CH₃ torsion in 4-methylthiazole: the A–E splitting

The CH₃ group of 4-methylthiazole (SMILES Cc1cscn1) turns about its C–C bond. In cm⁻¹, on 2π-periodic functions,

H = −5.51 d²/dφ² + V, V = 295(1 − cos 3φ)/2 − 5(1 − cos 6φ)/2.

V was fitted to MP2/def2-TZVP energies along a relaxed scan, and F = 5.51 comes from the reduced moment of inertia; the rounded numbers define H.

H mixes the waves exp(imφ) only within a class of m modulo 3. Let E_A and E_E be the lowest levels for m ≡ 0 and m ≡ 1, and bound δ = E_E − E_A. All claims are about this model, not about experiment.

Bounds, including derived ones, are rounded outwards (lower ones down, upper ones up). Widths, ratios and the difference of two Ritz values come from the printed numbers.

With c = cos 3φ, V = 142.5 − 147.5c + 5c² ≥ 0. The positive function exp(bc) has local energy Hψ/ψ = V + 49.59(bc − b²(1 − c²)). At b = 1.05 that is 87.82703 − 95.4305c + 59.67298c², least at c = 0.800, so by Barta's inequality both levels are at least 49.67.

In plane waves the diagonal is 5.51m² + 145, and m is coupled to m ± 3 by −73.75 and to m ± 6 by 1.25. For E_E keep the 3 waves m = −2, 1, 4, whose diagonal entries are 167.04, 150.51, 233.16. The lowest eigenvector of this block is about (0.551, 0.765, 0.332), and gives E_E ≤ 65.4.

Since V ≥ 0 and E_E ≤ 65.4, on the omitted waves H − E_E is at least the diagonal matrix 5.51m² − 65.4, which is 72.35 at m = −5, 204.59 at m = 7, 287.24 at m = −8 and 485.6 at m = 10, and larger beyond. Eliminating them (a Schur complement) therefore takes at most Σₘ H_am H_mb/(5.51m² − 65.4) from the block, as a matrix in a and b. The corners lose 73.75²/72.35 + 1.25²/287.24 = 75.183 at m = −2 and 73.75²/204.59 + 1.25²/485.6 = 26.588 at m = 4; the off-diagonal entries beside them lose −1.27 and −0.451, and the diagonal loses 0.0292 at m = 1. With 32.4 subtracted from its diagonal, the lowered block has the positive pivots 59.46, 29.74, 0.90. So E_E ≥ 32.4.

Keeping more waves of least |m| in each class gives:

waves | E_A | E_E | δ | width/final δ | time
1 | ≤ 145.0 | ≤ 150.6 | no bound | – | <1 ms
3 | [46.8, 63.1] | [32.4, 65.4] | [−31, 19] | 1000 | 8 ms
5 | [55.56, 55.89] | [55.47, 56.16] | [−0.5, 0.6] | 22 | 20 ms
7 | [55.6520, 55.6547] | [55.7006, 55.7082] | [0.045, 0.057] | 0.24 | 30 ms
9 | [55.6524915, 55.6524982] | [55.702064, 55.702093] | [0.049565, 0.049602] | 0.00075 | 50 ms
11 | [55.65249227, 55.65249228] | [55.70206838, 55.70206842] | [0.04957610, 0.04957615] | 1.0×10⁻⁶ | 60 ms

With 1 wave the omitted floor, 49.59 at |m| = 3, is not above the rounded upper bound 145, so E_A has no Schur bound. Barta's bound misses E_A by 6.0, or 120 times δ, and the Schur bound overtakes it with 5 waves. The two levels' brackets separate with 7 waves. The difference of two Ritz values is no bound: with 5 waves it is 0.27. For 4-methylthiazole the splitting is 1.4862 to 1.4863 GHz, 0.00900 of the free rotor's value 5.51 cm⁻¹.

Changing one thing at a time:

change | waves | E_A | δ | lower end/0.04957610
CD₃ (F = 2.88) | 13 | [40.844, 40.845] | [0.001073, 0.001074] | 0.0216
CT₃ (F = 2.01) | 15 | [34.323, 34.324] | [7.156×10⁻⁵, 7.157×10⁻⁵] | 0.00144
cos 6φ term dropped | 11 | [57.153, 57.154] | [0.0473471, 0.0473474] | 0.955
coefficient 295 lowered to 250 | 9 | [50.714, 50.715] | [0.09400, 0.09402] | 1.90
coefficient 295 raised to 340 | 11 | [60.203, 60.204] | [0.02711, 0.02712] | 0.547

Without the term in cos 6φ H is Mathieu's operator with q = 295/49.59 ≈ 5.94878. The deep-well formula 297.54·√(2/π)·q^(3/4)·exp(−4√q) gives 0.05240, which is 1.11 times the certified 0.0473471.

Gaps and ratios use the printed bounds unless stated. Intermediate decimals and uncertified values are each rounded from full precision. The final splitting is the row with 11 waves.